Sums of squares for a spin-½ chain of period two with YYX, ZZ, XZ and X terms

Each cell n ∈ ℤ has two spins ½, with Pauli matrices (Xₙ, Yₙ, Zₙ) and (X′ₙ, Y′ₙ, Z′ₙ), and

H = Σₙ [YₙY′ₙXₙ₊₁ − 1.5 Z′ₙZₙ₊₁ + 0.75 XₙZ′ₙ − 2 Xₙ].

Bound the ground-state energy per cell, e, by writing H as a constant plus squares.

Bounds are rounded outwards (lower ones down, upper ones up), but values after ≈ are rounded to the nearest. Gaps come from the printed numbers.

Term by term, e ≥ −5.25. Anticommuting terms do better: (−1.5Z′₁Z₂ + Y₂Y′₂X₃ − 2X₂)² = 7.25, which leaves 0.75X₁Z′₁, so e ≥ −√7.25 − 0.75 ≥ −3.443.

A square A†A has a nonnegative mean, and a Pauli string's lies in [−1, 1]. Write ≃ for equality once summed over translates.
A = 3 − Z′₁Z₂ + 3X₂Z′₂ has A†A = 19 − 6Z′₁Z₂ + 18X₂Z′₂ ≃ 19 + 18X₁Z′₁ − 6Z′₁Z₂.
B = 8 − 6X₂ − 4Z′₁Z₂ + 3Y₂Y′₂X₃ has B†B = 125 − 96X₂ − 64Z′₁Z₂ + 48Y₂Y′₂X₃ ≃ 125 − 96X₁ − 64Z′₁Z₂ + 48Y₁Y′₁X₂.
The summand of H is then ≃ (1/36) A†A + (1/48) B†B − 451/144 + (1/4) X₁Z′₁, so e ≥ −451/144 − 1/4 = −487/144 ≈ −3.3819.

A better choice:
C = 6X₁ + 7X₁Z′₁ − 3Y₁Y′₁X₂ has C†C = 94 + 84Z′₁ − 42Z₁X′₁X₂.
D = 6 − 4X₂ − 3Z′₁Z₂ + X₂Z′₂ + 2Y₂Y′₂X₃ has D†D = 66 − 48X₂ − 8Z′₂ − 36Z′₁Z₂ + 12X₂Z′₂ + 24Y₂Y′₂X₃ + 4Z₂X′₂X₃ ≃ 66 − 48X₁ − 8Z′₁ + 12X₁Z′₁ − 36Z′₁Z₂ + 24Y₁Y′₁X₂ + 4Z₁X′₁X₂.
The summand of H is then ≃ (1/252) C†C + (1/24) D†D − 787/252 + (1/4) X₁Z′₁, so e ≥ −787/252 − 1/4 = −425/126 ≈ −3.3730.

Matrix-product states of bond dimension χ give e ≤ −3.3250 (χ = 2) and −3.32609 (χ = 4 to 32). From its unrounded means, the best has ⟨C†C⟩ = 1.08 and ⟨D†D⟩ = 0.365. With their weights these contribute 0.0043 + 0.0152 = 0.0195 to its excess of about 0.0469 over −425/126, and the leftover strings the rest. The best product state found has −3.13249, which puts the correlation energy at about 0.19360. Gaps to −3.32609 below are fractions of that.

A semidefinite program finds the best squares built from all strings, of limited length, in a window of sites (ordered 1, 1′, 2, …), with leftover terms of H bounded by their size:

most factors | most sites spanned | window | strings | e ≥ | gap | time
1 | 1 | 4 | 13 | −4.173 | 437% | 0.02 s
1 | 1 | 12 | 37 | −4.173 | 437% | 0.03 s
2 | 2 | 4 | 40 | −3.401 | 39% | 0.04 s
2 | 2 | 10 | 112 | −3.3325 | 3.3% | 0.6 s
2 | 3 | 6 | 100 | −3.3303 | 2.2% | 0.3 s
3 | 3 | 4 | 112 | −3.395 | 36% | 0.2 s
3 | 3 | 6 | 208 | −3.32638 | 0.15% | 5 s
2 | 3 | 10 | 184 | −3.3292 | 1.6% | 5 s

So −3.32638 ≤ e ≤ −3.32609. The lower bound comes from the row (3, 3, 6), by a separate certificate that is not printed. The row (2, 3, 6) falls from −3.3303 to −3.3313 when the squares may not use ZₙY′ₙ anywhere, −3.3311 without YₙX′ₙ, −3.3311 without YₙY′ₙ, −3.3309 without Yₙ, −3.3308 without Zₙ, −3.3307 without Z′ₙXₙ₊₁, −3.3306 without Xₙ and −3.3306 without Z′ₙY′ₙ₊₁. Other strings, which it uses no more than these, were not tested.

uncertified mean | best row's optimum | trial state
YₙY′ₙXₙ₊₁ | −0.349 | −0.347
Z′ₙZₙ₊₁ | 0.454 | 0.454
XₙZ′ₙ | −0.890 | −0.890
Xₙ | 0.815 | 0.815
Z′ₙ | −0.916 | −0.917
ZₙX′ₙXₙ₊₁ | 0.381 | 0.379